Contact forces on a line: energy bounds for AABB and AAABB with masses 1 : 2

Particles on a continuous line, at zero total momentum, have H = Σpᵢ²/2mᵢ − Σgᵢⱼ δ(xᵢ − xⱼ), with ħ = 1, masses m_A = 1 and m_B = 2, and couplings g_AA = 2, g_AB = 3 and g_BB = 1. Like particles are bosons. Bound the bottom E of the spectrum of AABB and AAABB, and test its stability.

Bounds given as decimals are rounded outwards (lower ones down, upper ones up), and decimal values of ε down. Percentages come from the printed numbers.

Pairs. If the kinetic energy is shared out as Σaᵢⱼpᵢⱼ², with pᵢⱼ conjugate to xᵢ − xⱼ, each attractive pair contributes at least −g²/4a. With μ the reduced mass, the naive a = 1/[2μ(N − 1)], for N particles, drops the pairs' overall motion, and Hall and Post's a = (mᵢ + mⱼ)/(2μΣm) does not. Their optimized version also mixes spectators' momenta into each pᵢⱼ (particles are numbered alphabetically). Percentages are gaps to the best upper bound, relative to its size.
For AABB, the attractive pairs AA, AB and BB get a = (1/3, 1/4, 1/6) and E ≥ −3 + 4 × (−9) − 3/2 = −81/2 (89%), or a = (1/3, 3/8, 1/3) and E ≥ −3 + 4 × (−6) − 3/4 = −111/4 (30%). With p₁₂ = (p₁ − p₂)/2, p₁₃ = (p₁ − p₃)/2 − (5/42)p₂ − (1/21)p₄ and p₃₄ = (p₃ − p₄)/2, the shares can be a = (0.3333, 0.4349, 0.1439), rounded down, and E ≥ −25.44 (19%).
For AAABB, the attractive pairs AA, AB and BB get a = (1/4, 3/16, 1/8) and E ≥ 3 × (−4) + 6 × (−12) − 2 = −86 (111%), or a = (2/7, 9/28, 2/7) and E ≥ 3 × (−7/2) + 6 × (−7) − 7/8 = −427/8 (31%). With p₁₂ = (p₁ − p₂)/2, p₁₄ = (p₁ − p₄)/2 − (7/52)(p₂ + p₃) − (1/13)p₅ and p₄₅ = (p₄ − p₅)/2, the shares can be a = (0.2756, 0.3641, 0.1089), rounded down, and E ≥ −50.26 (24%).

Orderings. Cut space into the orderings of the particles, and split each contact's g into shares y and y′ for the two orderings that meet there. In one ordering, give the particles numbers u that step up by y from left to right. Completing the squares |∂ᵢΨ + 2mᵢuᵢΨ|², with Σmu shifted to 0, absorbs those shares and leaves the energy ε = −2[Σmu² − (Σmu)²/Σm], so E ≥ min ε. One choice is y = g/2. Another is Barta's, 2mᵢuᵢ = −∂ᵢ ln ψ for ψ = exp(−Σκᵢⱼ|xᵢ − xⱼ|) with κ = μg, and then ε is ψ's local energy. Mirror images are counted together.
For AABB, κ = 1 (AA), 2 (AB) and 1 (BB).
ordering | ε for y = g/2 | 2mu from ψ | its ε
AABB | −15 | −5, −3, 3, 5 | −51/2
ABAB | −33 | −5, −1, 1, 5 | −39/2
ABBA | −51/4 | −5, −1, 1, 5 | −51/2
BAAB | −33 | −5, −1, 1, 5 | −27/2
Halving is limited by ABAB, where u = (0, 3/2, 3, 9/2) and E ≥ −2[54 − 15²/6] = −33 (54%). Barta's choice is limited by AABB, and gives E ≥ −51/2 (19%).
For AAABB, κ = 1 (AA), 2 (AB) and 1 (BB).
ordering | ε for y = g/2 | 2mu from ψ | its ε
AAABB | −213/7 | −6, −4, −2, 5, 7 | −93/2
AABAB | −54 | −6, −4, 1, 2, 7 | −81/2
AABBA | −180/7 | −6, −4, 1, 3, 6 | −93/2
ABAAB | −54 | −6, −3, 0, 2, 7 | −69/2
ABABA | −54 | −6, −3, 0, 3, 6 | −81/2
BAAAB | −54 | −7, −2, 0, 2, 7 | −57/2
Halving is limited by AABAB, where u = (0, 1, 5/2, 4, 11/2) and E ≥ −2[90 − 21²/7] = −54 (33%). Barta's choice is limited by AAABB, and gives E ≥ −93/2 (14%).

Best shares. Maximizing min ε, with y + y′ ≥ g at each contact, is a convex problem, whose solution is rounded here. The last column compares its multipliers with the orderings' probabilities in the best one-term trial state, each rounded so that they add up to 1. For AABB:
ordering | y | ε | probability
AABB | 1, 1.993, 0.5 | −21.57 | 0.317 / 0.293
ABAB | 1.897, 1.007, 0.955 | −21.56 | 0.340 / 0.352
ABBA | 2.045, 0.5, 2.045 | −21.57 | 0.216 / 0.198
BAAB | 1.103, 1, 1.103 | −21.56 | 0.127 / 0.157
So E ≥ −21.57 (0.75%, 0.05 s).
For AAABB:
ordering | y | ε | probability
AAABB | 1, 1, 2.004, 0.5 | −40.81 | 0.167 / 0.151
AABAB | 1, 1.909, 0.996, 0.916 | −40.83 | 0.194 / 0.193
AABBA | 1, 2.056, 0.5, 2.084 | −40.82 | 0.264 / 0.250
ABAAB | 1.855, 1.091, 1, 1.043 | −40.82 | 0.183 / 0.200
ABABA | 1.957, 0.944, 0.944, 1.957 | −40.80 | 0.129 / 0.129
BAAAB | 1.145, 1, 1, 1.145 | −40.81 | 0.063 / 0.077
So E ≥ −40.83, and with six decimals in y, E ≥ −40.82 (0.37%, 0.03 s).

Upper bounds. The state exp(−Σ c × gap between neighbours) is continuous if each rate c depends only on the two groups that the gap separates, and an ordering then has weight Π1/c, as does its mirror image.
For AABB, ψ has c = 5 (A|ABB), 5 (B|AAB), 8 (AA|BB) and 6 (AB|AB), and the weighted mean of its ε gives E ≤ −465/22. Rates (4.8, 5.4, 7.7, 6.4) give −21.34, and a sum of six such terms gives −21.41 (0.9 s).
For AAABB, ψ has c = 6 (A|AABB), 7 (B|AAAB), 10 (AA|ABB), 9 (AB|AAB) and 12 (BB|AAA), and the weighted mean of its ε gives E ≤ −40.32. Rates (5.8, 7.5, 9.7, 9.4, 12) give −40.57, and a sum of six such terms gives −40.67 (4.4 s).

Result. The same method bounds the fragments, whose energies are the break-up thresholds. For AABB, −21.57 ≤ E ≤ −21.41. The thresholds obey E(AAB) ≥ −9.00, E(ABB) ≥ −8.42, E(AB) + E(AB) ≥ −6.00 and E(BB) + E(AA) ≥ −1.50, so AABB is stable by at least 12. For AAABB, −40.82 ≤ E ≤ −40.67. The thresholds obey E(AABB) ≥ −21.57, E(AAAB) ≥ −19.00, E(AAB) + E(AB) ≥ −12.00 and E(ABB) + E(AA) ≥ −9.42, and the rest are no lower than the last, so AAABB is stable by at least 19.